Lowest level of a polyomino of 14 squares with free and hard walls

· · A B C
· D E F ·
G H I J ·
K L M N ·

In the union of these 14 unit squares, a particle has the energy ∫|∇ψ|² + ∮αψ², so that ∂ψ/∂n + αψ = 0 on the boundary. Here α = ∞ (hard, ψ = 0) along the top of G, the left of A and the right of C; and α = 0 (free, or Neumann) on every other wall. Bound the lowest eigenvalue λ, in the continuum. How does λ respond to a change of one wall?

Bounds are rounded outwards (lower ones down, upper ones up). Gaps come from the printed bounds.

Along a straight run of squares, the energy per unit probability is at least the lowest level of an interval with the same length and end coefficients.

direction | runs | length | α at the ends | level ≥
along x | ABC | 3 | ∞, ∞ | 1.096
along x | DEF | 3 | 0, 0 | 0
along x | GHIJ, KLMN | 4 | 0, 0 | 0
along y | AEIM, BFJN | 4 | 0, 0 | 0
along y | C | 1 | 0, 0 | 0
along y | DHL | 3 | 0, 0 | 0
along y | GK | 2 | 0, ∞ | 0.616

No square's two runs are cheaper than D's, so slicing gives only λ ≥ 0.

From above, try a piecewise bilinear ψ with these corner values:

 ·  ·  0  4  4  0
 ·  4  0  6  6  0
 0  0  8 11 12  ·
 7  9 12 15 16  ·
10 11 14 17 18  ·

Summed over A to N, ∫|∇ψ|² = (160 + 24 + 160 + 192 + 384 + 184 + 394 + 460 + 150 + 102 + 52 + 78 + 78 + 30)/6 = 408 and ∫ψ² = (304 + 912 + 304 + 384 + 1596 + 2848 + 772 + 2116 + 4836 + 6612 + 3106 + 4800 + 7608 + 9816)/36 = 7669/6. So λ ≤ 2448/7669 ≤ 0.3193.

Hersch's method gives each shared edge its own number p, and adds p∫ψ² over that edge to the energy on one side and −p∫ψ² on the other, which changes nothing in total. Each square then separates into intervals with these Robin coefficients at their ends (α at walls), and λ is at least the lowest square's level. The table gives each interval's two coefficients and its ground state, with rounded constants and coordinates measured within the square, and adds up the exact levels, each rounded down.

square | x ends: ground state | y ends: ground state | level ≥
A | (∞, −0.24): sin(1.40x) | (−1.15, 0): cosh(1.32(1−y)) | 1.963 − 1.756 = 0.207
B | (0.24, 0.93): cos(0.991x − 0.24) | (−0.63, 0): cosh(0.887(1−y)) | 0.982 − 0.788 = 0.194
C | (−0.93, ∞): sin(0.455(1−x)) | (0, 0): 1 | 0.207
D | (0, 0.16): cos(0.390x) | (0.04, 0): cos(0.199(1−y)) | 0.151 + 0.039 = 0.190
E | (−0.16, −0.1): cosh(0.516(1−x) − 0.20) | (−0.25, 1.15): sin(0.684(1−y) + 0.54) | −0.267 + 0.467 = 0.200
F | (0.1, 0): cos(0.311(1−x)) | (−0.32, 0.63): sin(0.313(1−y) + 0.46) | 0.096 + 0.098 = 0.194
G | (0, −0.88): cosh(1.10x) | (−0.48, ∞): sin(1.19(1−y)) | −1.209 + 1.407 = 0.198
H | (0.88, −0.14): cos(0.701x − 0.90) | (−0.24, −0.04): cosh(0.546(1−y) − 0.073) | 0.491 − 0.298 = 0.193
I | (0.14, −0.04): cos(0.302x − 0.43) | (−0.11, 0.25): cos(0.328y + 0.32) | 0.091 + 0.107 = 0.198
J | (0.04, 0): cos(0.199(1−x)) | (−0.12, 0.32): cos(0.389y + 0.30) | 0.039 + 0.151 = 0.190
K | (0, −0.2): cosh(0.463x) | (0, 0.48): cos(0.642y) | −0.215 + 0.412 = 0.197
L | (0.2, −0.19): sinh(0.167x + 1.2) | (0, 0.24): cos(0.471y) | −0.028 + 0.221 = 0.193
M | (0.19, −0.08): cos(0.302x − 0.56) | (0, 0.11): cos(0.326y) | 0.091 + 0.106 = 0.197
N | (0.08, 0): cos(0.279(1−x)) | (0, 0.12): cos(0.340y) | 0.077 + 0.115 = 0.192

Hence λ ≥ 0.190, set by D and J. Subdividing tightens this. Each row below uses the optimal p on its grid for the lower bound, and Rayleigh–Ritz with piecewise biquadratic functions for the upper one. Graded parts grow as 1:3:5:… from both ends.

parts per side | numbers p | functions | lower | upper | gap/upper | time
1 | 19 | 66 | 0.195 | 0.283 | 31% | 7 ms
2 equal | 94 | 246 | 0.217 | 0.274 | 21% | 20 ms
4 graded | 412 | 942 | 0.238 | 0.264 | 9.8% | 40 ms
8 graded | 1720 | 3678 | 0.249 | 0.260 | 4.2% | 0.2 s
16 graded | 7024 | 14526 | 0.2540 | 0.2584 | 1.7% | 0.8 s

With a single wall changed, the same two methods give these enclosures of λ, for seven of the ten walls.

wall | α | lower | upper
top of G | ∞ → 0 | 0.1083 | 0.1116
left of A | ∞ → 0 | 0.1557 | 0.1598
right of C | ∞ → 0 | 0.2040 | 0.2096
left of GK | 0 → ∞ | 0.3073 | 0.3133
top of ABC | 0 → ∞ | 0.2769 | 0.2829
top of D | 0 → ∞ | 0.2871 | 0.2893
left of D | 0 → ∞ | 0.2890 | 0.2909